Young-diagram inequalities for the SU(4) J₁–J₄ chain

For each n ∈ ℤ, the site aₙ has four states (colours), P swaps two sites, and

H = Σₙ [P(aₙ, aₙ₊₁) + P(aₙ, aₙ₊₄)].

Bound the ground-state energy per site, e, in exact rationals.

Bounds are rounded outwards (lower ones down, upper ones up), but values after ≈ are rounded to the nearest. The gap and percentages come from the printed bounds.

Averaged over n, let x = ⟨P(aₙ, aₙ₊₁)⟩ and y = ⟨P(aₙ, aₙ₊₄)⟩, so that e = x + y. A block here is two groups of sites, with one coupling inside each and one between them. The sum P(A) of all swaps in a group equals Σ(column − row) over the boxes of its Young diagram, which has at most four rows and is written by row lengths. The swaps across are P(A; B) = P(A ∪ B) − P(A) − P(B), and α⊗β → γ gives the diagrams of A, B and A ∪ B. A block's lowest level is a linear inequality on the means, and a linear program combines these.

Single bonds give x ≥ −1 and y ≥ −1, so e ≥ −1 − 1 = −2. Such blocks of three or four gain nothing in x and y alone.

Blocks of five sites:
- P(a₁, a₄, a₆, a₉; a₅) is least for [211]⊗[1] → [2111], at −5 + 2 = −3, so x + y ≥ −3/2 (the last optimum had −2).
Then e = (x + y) ≥ −3/2 = −1.5. An optimal point is x = −1, y = −1/2. Such blocks of six gain nothing in x and y alone.

Bring in the uncoupled p = ⟨P(aₙ, aₙ₊₂)⟩, q = ⟨P(aₙ, aₙ₊₃)⟩, r = ⟨P(aₙ, aₙ₊₅)⟩ and t = ⟨P(aₙ, aₙ₊₈)⟩, which must cancel in the end:
- 4P(a₁, a₄, a₆, a₉; a₅) − P(a₁, a₄, a₆, a₉) is least for [211]⊗[1] → [2111], at 4(−5 + 2) − (−2) = −10, tied with [31]⊗[1] → [311] and [4]⊗[1] → [41], so 8x + 8y − p − 2q − 2r − t ≥ −10.
- 2P(a₁, a₄, a₅, a₆; a₂, a₉) + 3P(a₁, a₄, a₅, a₆) is least for [1111]⊗[11] → [2211], at 2(−5 + 6 + 1) + 3×(−6) = −14, tied with [1111]⊗[2] → [3111] and [211]⊗[2] → [2211], so 8x + 7y + 5p + 7q + 5r + 2t ≥ −14.
- 2P(a₂, a₅; a₁) − P(a₂, a₅) is least for [11]⊗[1] → [111], at 2(−3 + 1) − (−1) = −3, tied with [2]⊗[1] → [21], so 2x + 2y − q ≥ −3.
- P(a₂, a₄, a₆, a₉; a₁, a₅) is least for [211]⊗[2] → [2211], at −5 + 2 − 1 = −4, tied with [22]⊗[11] → [2211], [22]⊗[2] → [222] and [31]⊗[11] → [3111], so 3x + y + 2q + r + t ≥ −4.
- 2P(a₁, a₉; a₅) − P(a₁, a₉) is least for [11]⊗[1] → [111], at 2(−3 + 1) − (−1) = −3, tied with [2]⊗[1] → [21], so 4y − t ≥ −3.
- 2P(a₁, a₄; a₉) − P(a₁, a₄) is least for [11]⊗[1] → [111], at 2(−3 + 1) − (−1) = −3, tied with [2]⊗[1] → [21], so −q + 2r + 2t ≥ −3.
Then e = (1/13)(8x + 8y − p − 2q − 2r − t) + (1/65)(8x + 7y + 5p + 7q + 5r + 2t) + (1/20)(2x + 2y − q) + (7/130)(3x + y + 2q + r + t) + (2/65)(4y − t) + (3/260)(−q + 2r + 2t) ≥ −10/13 − 14/65 − 3/20 − 14/65 − 6/65 − 9/260 = −96/65 ≈ −1.4769. An optimal point is x = −37/65, y = −59/65, p = 27/65, q = 3/65, r = −11/13, t = −41/65.

All two-group blocks of up to six among nine consecutive sites, with 8 unknowns, give e ≥ −1.4509 from 8 inequalities, a separate certificate that is not printed. The uncoupled p, q, r and t were picked with hindsight, by trying subsets of the means in this program's certificate.

From above, take products of antisymmetrized blocks. A swap is −1 inside one, and between blocks its mean is the chance of equal colours. Periods of 1, 2, 3 and 4 sites were searched.
- Single sites, repeated every three sites: give colour 1 to a₁, colour 2 to a₂ and colour 3 to a₃. Then x = 0 and y = 0, so e ≤ 0.
- Pairs, repeated every three sites: antisymmetrize a₂a₃ in colours {1, 2}; give colour 3 to a₁. Then x = (2×0 − 1)/3 = −1/3 and y = (2×0 + 1/2)/3 = 1/6, so e ≤ −1/6 ≈ −0.1667.
- Up to four sites, repeated every four sites: antisymmetrize a₁a₂a₃a₄ in a singlet. Then x = (−3×1 + 1/4)/4 = −11/16 and y = 1/4, so e ≤ −7/16 = −0.4375.

Numerically, weighted clusters of 8 sites certify e ≥ −1.520 (4 s), and a matrix-product state of bond dimension 32 certifies e ≤ −0.772 (11 s). The gap between the rational bounds −1.4509 (from all two-group blocks) and −7/16 is 1.0134, about 80% of the best upper bound's depth below the infinite-temperature energy of 0.5.

The matrix-product state has x = −0.507, y = −0.266, p = 0.232, q = 0.028, r = 0.030 and t = 0.281 (uncertified).

With coupling J on the y bonds, e = x + Jy. Leaving out the uncoupled pairs, the inequalities above give:

J | optimal x, y | e ≥
0 to 1 | −1, −1/2 | −1 − (1/2)J
1 to 4 | −1/2, −1 | −1/2 − J